Grand potential of free fermions on the edge-decorated honeycomb lattice at T = 1/2

The infinite edge-decorated honeycomb lattice has sites A to E in each cell (r₁,r₂). The bonds are A–B, A–C, A–E(0,−1), B–D(−1,0), C–D, D–E and their translates, where a bare letter means cell 0. Spinless fermions hop with the one-particle matrix h, whose elements are −1 on every bond, with site energies 2 measured from the chemical potential. With Boltzmann's constant 1, bound W = 1 − T ln 2 − Ω, where Ω is the grand potential per site.

Bounds are rounded outwards (lower ones down, upper ones up), and the gaps between them come from the printed numbers.

Over h's eigenvalues ε, Ω = ⟨ε⟩/2 − T⟨ln 2cosh(ε/2T)⟩. So W is the mean of g(x) = (1/2) ln cosh(√x) over the spectrum of x = h². As a sum of T ln(1 + x/ν²) over Matsubara frequencies ν, g has derivatives of alternating sign. The absolute entries of h map the site weights (5, 4, 4, 5, 4) to (22, 18, 18, 22, 18), at most 9/2 times as much, so x ≤ 81/4.

Summing the squares in a row of hᵏ gives the diagonal of h²ᵏ.
At A and D, h²: 2² + 3×1² = 7; h⁴: 7² + 3×4² + 3×1² = 100; h⁶: 26² + 3×16² + 3×6² + 6×1² = 1558; h⁸: 100² + 3×64² + 3×30² + 6×8² + 6×1² = 25378.
At B, C and E, h²: 2² + 2×1² = 6; h⁴: 6² + 2×4² + 4×1² = 72; h⁶: 20² + 2×16² + 4×6² + 4×1² = 1060; h⁸: 72² + 2×64² + 4×29² + 4×8² + 8×1² = 17004.

For k = 0, 1, …, the moments mₖ = ⟨xᵏ⟩ begin 1, 32/5, 416/5, 6296/5, 101768/5, 1705112/5, 5847280, 509612576/5. The means of (81/4 − x)xᵏ begin 277/20, 232/5, 2128/5, 25726/5, 71138, 5292118/5.

A Gauss, Radau or Lobatto rule replaces the spectrum by a few weighted nodes with the same moments up to order K, fixing none, one or both ends of x's range as nodes. The others are the roots of a polynomial that is orthogonal under the weight which vanishes at those ends. The rule integrates a Hermite interpolant of g, whose remainder has one sign, so rules with a node at 0 give lower bounds and the others upper bounds.
K = 1: Lobatto gives (277/405) g(0) + (128/405) g(81/4), so W ≥ 0.601.
   Gauss gives g(32/5), so W ≤ 0.922.
K = 2: Radau gives (33/65) g(0) + (32/65) g(13), so W ≥ 0.717.
   Radau gives 0.8195 g(928/277) + 0.1805 g(81/4) ≈ 0.476 + 0.344, so W ≤ 0.820.
K = 3: Lobatto gives 0.4341 g(0) + 0.4567 g(266/29) + 0.1092 g(81/4) ≈ 0 + 0.5338 + 0.2079, so W ≥ 0.741.
   Gauss, from the roots of 44x² − 757x + 1184, gives 0.6605 g(1.740) + 0.3395 g(15.46) ≈ 0.230 + 0.550, so W ≤ 0.780.
K = 4: Radau, from the roots of 148x² − 3320x + 14041, gives 0.3637 g(0) + 0.3844 g(5.655) + 0.2519 g(16.78) ≈ 0 + 0.325 + 0.429, so W ≥ 0.754.
   Radau, from the roots of 62360x² − 858553x + 960032, gives 0.5915 g(1.228) + 0.33705 g(12.540) + 0.07147 g(81/4) ≈ 0.1533 + 0.4801 + 0.1360, so W ≤ 0.770.
K = 5: Lobatto, from the roots of 120004x² − 2314596x + 7923437, gives 0.3329 g(0) + 0.3599 g(4.450) + 0.26268 g(14.838) + 0.04449 g(81/4) ≈ 0 + 0.2575 + 0.4149 + 0.0847, so W ≥ 0.7571.
   Gauss, from the roots of 8511x³ − 226709x² + 1423144x − 962984, gives 0.5074 g(0.7679) + 0.28673 g(8.4673) + 0.20587 g(17.402) ≈ 0.08702 + 0.31822 + 0.35808, so W ≤ 0.7634.

Gaps are relative to the last row's midpoint, W ≈ 0.760, and some odd K are skipped.
K | W ≥ | W ≤ | gap/W
6 | 0.7587 | 0.7614 | 0.36%
7 | 0.7591 | 0.7603 | 0.16%
8 | 0.75940 | 0.75990 | 0.066%
10 | 0.759648 | 0.759740 | 0.012%
12 | 0.759683 | 0.759704 | 0.0028%
14 | 0.7596892 | 0.7596933 | 0.00054%
16 | 0.75969074 | 0.75969159 | 0.00011%
17 | 0.75969096 | 0.75969138 | 5.5×10⁻⁵%
These rules and 20 exact moments took 0.2 s. The high-temperature series begins 8/5 − 52/15 + 3148/225 − 216257/3150 ≈ −56.53, with growing terms. Over a range of T, K = 8 gives:
T | W ≥ | W ≤
2 | 0.356354 | 0.356355
1 | 0.570573 | 0.570577
1/2 | 0.75940 | 0.75990
1/4 | 0.8782 | 0.8847
1/8 | 0.940 | 0.961

The derivatives of ½√x tanh(√x/2T) and of √x alternate too. At K = 17, the first gives the energy 0.0152041 ≤ ⟨H − μN⟩ ≤ 0.0152092 per site, hence for the entropy s = (⟨H − μN⟩ − Ω)/T, 0.242937 ≤ s ≤ 0.242949. The second gives −0.036 ≤ Ω ≤ −0.022 at T = 0.